A Landau-level droplet of seven spin-polarized fermions at L = 31 with V₁ and V₃ repulsion: bounds from smaller clusters

Seven spin-polarized fermions in the plane are restricted to one Landau level, with orbitals of angular momentum 0, 1, 2, … and total angular momentum L = 31, which leaves 38 states. A pair of relative angular momentum m (odd) has the energy V_m = 1 at m = 1, 0.25 at m = 3 and 0 beyond. Bound the least interaction energy E.

Bounds are rounded outwards (lower ones down, upper ones up), the certificate's constant down, and the first term of each S(x) up. Gaps come from the printed numbers.

The energy is Σ V_m n_m, where n_m ≥ 0 is the mean number of pairs with that m, so conditions on the n_m bound it from below. The m of the 21 pairs sum to 7/2 times the part of L that isn't in the centre of mass, so Σ m n_m ≤ 7·31/2 = 108.5, a mean m ≤ 31/6. That allows n₅ = 21, so it gives only E ≥ 0.

The guiding-centre structure factor at wave number √x is a mean square. Averaged over directions, that says S(x) = 3.5 exp(x/2) + Σ n_m L_m(x) ≥ 0, with Laguerre's L_m. With the first term rounded up, that optimum has S(0.7) ≈ 4.97 + 21·(−0.573) ≈ −7.1. Imposing it at 19 points up to x = 5 gives 4.85, at n₁ ≈ 1.74, n₃ ≈ 12.45, n₉ ≈ 2.75 and n₁₁ ≈ 4.06 (rounded afterwards). The rounded certificate is V_m ≥ 0.9256 − 0.0981 m + 0.195 L_m(0.7) + 0.57 L_m(0.8) for m = 1, 3, …, 31, so E ≥ 21·0.9256 − 0.0981·108.5 − 0.195·4.97 − 0.57·5.23 ≥ 4.84. The unrounded certificate, which isn't printed, proves the stronger 4.85.

Clusters give another bound. Let e_k(M) be the least energy of k particles with angular momentum M. Any k of the seven have the same energy per pair as the whole, and a mean internal M ≤ 31(k − 1)/6, so the lower convex hull of e_k over all M ≤ 31 bounds that energy. Only M near the mean are listed, but the hull also takes in the others, bounded by diagonalization or by the hull for k − 1.
k = 3, mean M ≤ 31/3: for M = 6 to 15, e₃ ≥ 1.0312, 1.0312, 1.0078, 0.3377, 0.3377, 0.3377, 0.0757, 0.0757, 0.0757, 0. The hull rests on M = 9 and 12, so E ≥ (21/3)·[(5/9)·0.3377 + (4/9)·0.0757] ≥ 1.54.
k = 4, mean M ≤ 31/2: for M = 11 to 20, e₄ ≥ 2.1759, 1.8916, 1.7468, 1.1318, 1.1318, 1.1009, 1.0927, 0.5133, 0.5133, 0.4966. The hull rests on M = 14 and 18, so E ≥ (21/6)·[(5/8)·1.1318 + (3/8)·0.5133] ≥ 3.14.
k = 5, mean M ≤ 62/3: for M = 16 to 25, e₅ ≥ 3.5592, 3.416, 2.784, 2.7429, 2.2654, 2.2654, 1.9401, 1.9257, 1.8592, 1.3589. The hull rests on M = 20 and 25, so E ≥ (21/10)·[(13/15)·2.2654 + (2/15)·1.3589] ≥ 4.50.
k = 6, mean M ≤ 155/6: for M = 21 to 30, e₆ ≥ 5.1175, 5.1175, 4.8129, 4.5327, 3.9542, 3.9542, 3.6079, 3.6079, 3.3333, 2.8238. The hull rests on M = 25 and 30, so E ≥ (21/15)·[(5/6)·3.9542 + (1/6)·2.8238] ≥ 5.27.

From above, the best single configuration, in the orbitals 0, 1, 4, 5, 6, 7, 8, has n₁, n₃, …, n₁₅ ≈ 5.45, 4.89, 3.80, 2.10, 1.64, 1.71, 1.02, 0.39 and, from all its unrounded n_m, E ≤ 6.68. Diagonalization gives 4.73, 5.19, 4.29, 2.47, 1.52, 1.22, 0.88, 0.46 and E ≤ 6.03.
bound | largest matrix | E ≥ | gap/6.03 | time
pairs | 1 | 0.00 | 100% | –
pairs and S(x) | 1 | 4.85 | 20% | 9 ms
k = 3 | 19 | 1.54 | 74% | 9 ms
k = 4 | 47 | 3.14 | 48% | 9 ms
k = 5 | 221 | 4.50 | 25% | 40 ms
k = 6 | 136 | 5.27 | 13% | 20 ms

For L = 28 to 33, the best of these methods, rerun at each L, put E in [6.21, 6.82], [5.87, 6.82], [5.53, 6.61], [5.27, 6.03], [5.00, 5.80], [4.74, 5.35].